Choosing moments to bound the energy of the cinnamyl cation in the Hubbard model

The neutral parent is C₉H₉, with the SMILES [CH2]C=Cc1ccccc1. Its nine carbons, numbered in that order, have one π orbital each, and the nine bonds are 1–2–…–9 and 4–9. The Hamiltonian is H = −t Σ hᵢⱼ + U Σ nᵢ↑nᵢ↓, where hᵢⱼ = Σσ (c†ᵢσ cⱼσ + h.c.) hops along a bond. Here t = 1 and U = 4, so energies are in units of t.

E₀ is the lowest energy of this finite lattice model with eight π electrons. Which of 11 families of constraints raise a lower bound on it most?

Bounds are rounded outwards (lower ones down, upper ones up), and in the table of candidates, shares between 1.5% and 2% are rounded down. Unless stated otherwise, gaps and percentages come from the printed numbers.

The Hückel levels are ±2.149, ±1.543, ±1 (twice) and 0, so eight free electrons close a shell below a gap of 1.000, at a total of −11.38. With the interaction, the best determinant found, which breaks spin symmetry with |n↑ − n↓| up to 0.84, gives E₀ ≤ −5.057, and a Lanczos vector of spin 0 over 15,876 determinants gives E₀ ≤ −6.427. Their difference, 1.370, serves as the correlation energy.

A ground state makes the matrix ⟨A†B⟩ positive semidefinite for A, B in any list of operators, and has ⟨A†(Σnᵢ − 8)⟩ = 0, so the least ⟨H⟩ under these conditions is a lower bound. The first list has 1, cᵢσ, nᵢ, nᵢ↑nᵢ↓, cᵢ↑cᵢ↓, the spins Sᵢ and their adjoints. Averaging over spin rotations and the symmetry (5↔9, 6↔8) leaves 180 unknown moments, and the bound is −11.385, which up to rounding is no better than dropping the interaction. No state has the optimal moments found. They make atom 2 empty, single and double with probabilities p₀ = 0.0002, p₁ = 0.9998 and p₂ = 0.0000, for which Cauchy–Schwarz limits √(⟨h₁₂⟩² + ⟨h₂₃⟩²) to √(8p₁)(√p₀ + √p₂) = 0.04, yet they have √(1.550² + 1.195²) = 1.96.

At atom 4 the equations of motion are
  [c₄↑, H] = −c₃↑ − c₅↑ − c₉↑ + 4n₄↓c₄↑,
  [n₄↓c₄↑, H] = 4n₄↓c₄↑ − (n₄↓c₃↑ − S⁻₄c₃↓ + c†₃↓c₄↑c₄↓) − (n₄↓c₅↑ − S⁻₄c₅↓ + c†₅↓c₄↑c₄↓) − (n₄↓c₉↑ − S⁻₄c₉↓ + c†₉↓c₄↑c₄↓).
They suggest some of these 11 candidates, each taken together with adjoints, spin-rotated images and i ↔ j:
- Hubbard operators: nᵢ↓cᵢ↑ on the 9 atoms
- bond hops: c†ᵢσ cⱼσ′ on the 9 bonds
- bond pairs: cᵢσ cⱼσ′ on the 9 bonds
- spin-dressed electrons: Sᶻᵢcⱼ↑ + S⁻ᵢcⱼ↓ on the 9 bonds
- charge-dressed electrons: nᵢcⱼ↑ on the 9 bonds
- exchange operators: Sᵢ·Sⱼ on the 9 bonds
- spin twists: Sᵢ×Sⱼ on the 9 bonds
- distant spin dressings: Sᶻᵢcₖ↑ + S⁻ᵢcₖ↓ on the 10 pairs i, k two bonds apart
- distant charge dressings: nᵢcₖ↑ on the 10 pairs i, k two bonds apart
- three-site operators: the spin-½ parts of c†cc, one factor per atom, on the 10 connected triples
- two-site density matrices: ρ ⪰ 0 on the 9 bonds

Each round tries every candidate left. The table gives the share of the remaining gap that it closes, and the best is kept. A row ends when its family is kept, and too large means over 3500 moments. Nothing tried in round 6 reaches 2%, so we stop there. Figures for sets whose bounds aren't printed use unrounded values.

candidate | round 1 | round 2 | round 3 | round 4 | round 5 | round 6
Hubbard operators | 80%
bond hops | 74% | 5% | 2% | 1% | 4% | 0.2%
bond pairs | 38% | 0% | 0% | 0% | 1.5% | 1%
spin-dressed electrons | 0% | 52%
charge-dressed electrons | 45% | 17% | 12% | 20% | 35%
exchange operators | 0% | 0% | <0.1% | 0.1% | <0.1% | 0%
spin twists | 0% | 0% | 0.5% | 0.1% | 0% | 0%
distant spin dressings | 0% | 30% | 27%
distant charge dressings | <0.1% | 8% | 4% | 4% | 22% | too large
three-site operators | 0% | 8% | 26% | 25%
two-site density matrices | 41% | 12% | 1.6% | 1.5% | 5% | 0.1%

round | added | moments | largest block | seconds for the kept set | E₀ ≥ | gap/correlation energy
1 | Hubbard operators | 250 | 14 | 0.1 | −7.401 | 71%
2 | spin-dressed electrons | 470 | 26 | 0.3 | −6.891 | 34%
3 | distant spin dressings | 834 | 38 | 1 | −6.766 | 25%
4 | three-site operators | 2629 | 74 | 19 | −6.680 | 18%
5 | charge-dressed electrons | 3270 | 86 | 31 | −6.591 | 12%

The spin-dressed electrons work together with the Hubbard operators: they raise the bound by under 0.001 in round 1, but by 0.510 in round 2. Once the Hubbard operators are in, the gain from bond hops falls from 3.691 to 0.044. Leaving one family out of the final set multiplies its gap by 3.8 (Hubbard operators), 2.7 (spin-dressed electrons), 1.36 (distant spin dressings), 1.67 (three-site operators) and 1.54 (charge-dressed electrons).

Here are some uncertified moments of the optima found, beside the symmetry-averaged trial state's. Spin correlations are left out where the energy needn't fix them yet.

moment | round 1 | round 2 | round 5 | trial state
⟨n₁⟩ | 0.918 | 0.909 | 0.899 | 0.896
⟨n₂⟩ | 0.864 | 0.891 | 0.901 | 0.904
⟨n₃⟩ | 0.880 | 0.831 | 0.811 | 0.779
⟨n₄⟩ | 0.876 | 0.873 | 0.869 | 0.874
⟨n₅⟩ | 0.900 | 0.894 | 0.893 | 0.895
⟨n₆⟩ | 0.890 | 0.910 | 0.921 | 0.934
⟨n₇⟩ | 0.882 | 0.888 | 0.892 | 0.889
⟨n₁↑n₁↓⟩ | 0.035 | 0.046 | 0.047 | 0.051
⟨n₂↑n₂↓⟩ | 0.070 | 0.078 | 0.082 | 0.085
⟨n₃↑n₃↓⟩ | 0.044 | 0.054 | 0.057 | 0.058
⟨n₄↑n₄↓⟩ | 0.076 | 0.084 | 0.093 | 0.103
⟨n₅↑n₅↓⟩ | 0.056 | 0.066 | 0.071 | 0.081
⟨n₆↑n₆↓⟩ | 0.063 | 0.076 | 0.085 | 0.096
⟨n₇↑n₇↓⟩ | 0.057 | 0.066 | 0.074 | 0.079
⟨h₁₂⟩ | 1.249 | 1.224 | 1.214 | 1.280
⟨h₂₃⟩ | 1.048 | 1.026 | 0.956 | 0.901
⟨h₃₄⟩ | 0.932 | 0.995 | 1.041 | 1.101
⟨h₄₅⟩ | 0.949 | 0.896 | 0.880 | 0.847
⟨h₅₆⟩ | 1.107 | 1.111 | 1.115 | 1.171
⟨h₆₇⟩ | 1.070 | 1.039 | 1.026 | 1.015
⟨S₁·S₂⟩ | – | −0.421 | −0.414 | −0.451
⟨S₂·S₃⟩ | – | −0.254 | −0.201 | −0.164
⟨S₃·S₄⟩ | – | −0.241 | −0.222 | −0.238
⟨S₄·S₅⟩ | – | −0.222 | −0.163 | −0.142
⟨S₅·S₆⟩ | – | −0.352 | −0.322 | −0.343
⟨S₆·S₇⟩ | – | −0.310 | −0.266 | −0.257

With the multipliers checked in interval arithmetic, the families kept give −6.591 ≤ E₀ ≤ −6.427. For other values of U, here is the bracket with the first list and Hubbard operators, and the share of it that one more family closes.

U | 1 | 2 | 8 | 16
E₀ ≤ | −9.716 | −8.349 | −4.600 | −3.415
E₀ ≥ | −9.837 | −8.768 | −6.030 | −5.019
bond hops | 2% | 8% | 1% | 1%
bond pairs | 0% | 0% | 0% | 0%
spin-dressed electrons | 58% | 58% | 51% | 54%
charge-dressed electrons | 31% | 22% | 22% | 36%
exchange operators | 0% | 0% | 0% | 0%
spin twists | 0% | 0% | 0% | 0%
distant spin dressings | 42% | 39% | 29% | 29%
distant charge dressings | 19% | 12% | 7% | 9%
three-site operators | 20% | 13% | 6% | 4%
two-site density matrices | 1% | 3% | 31% | 56%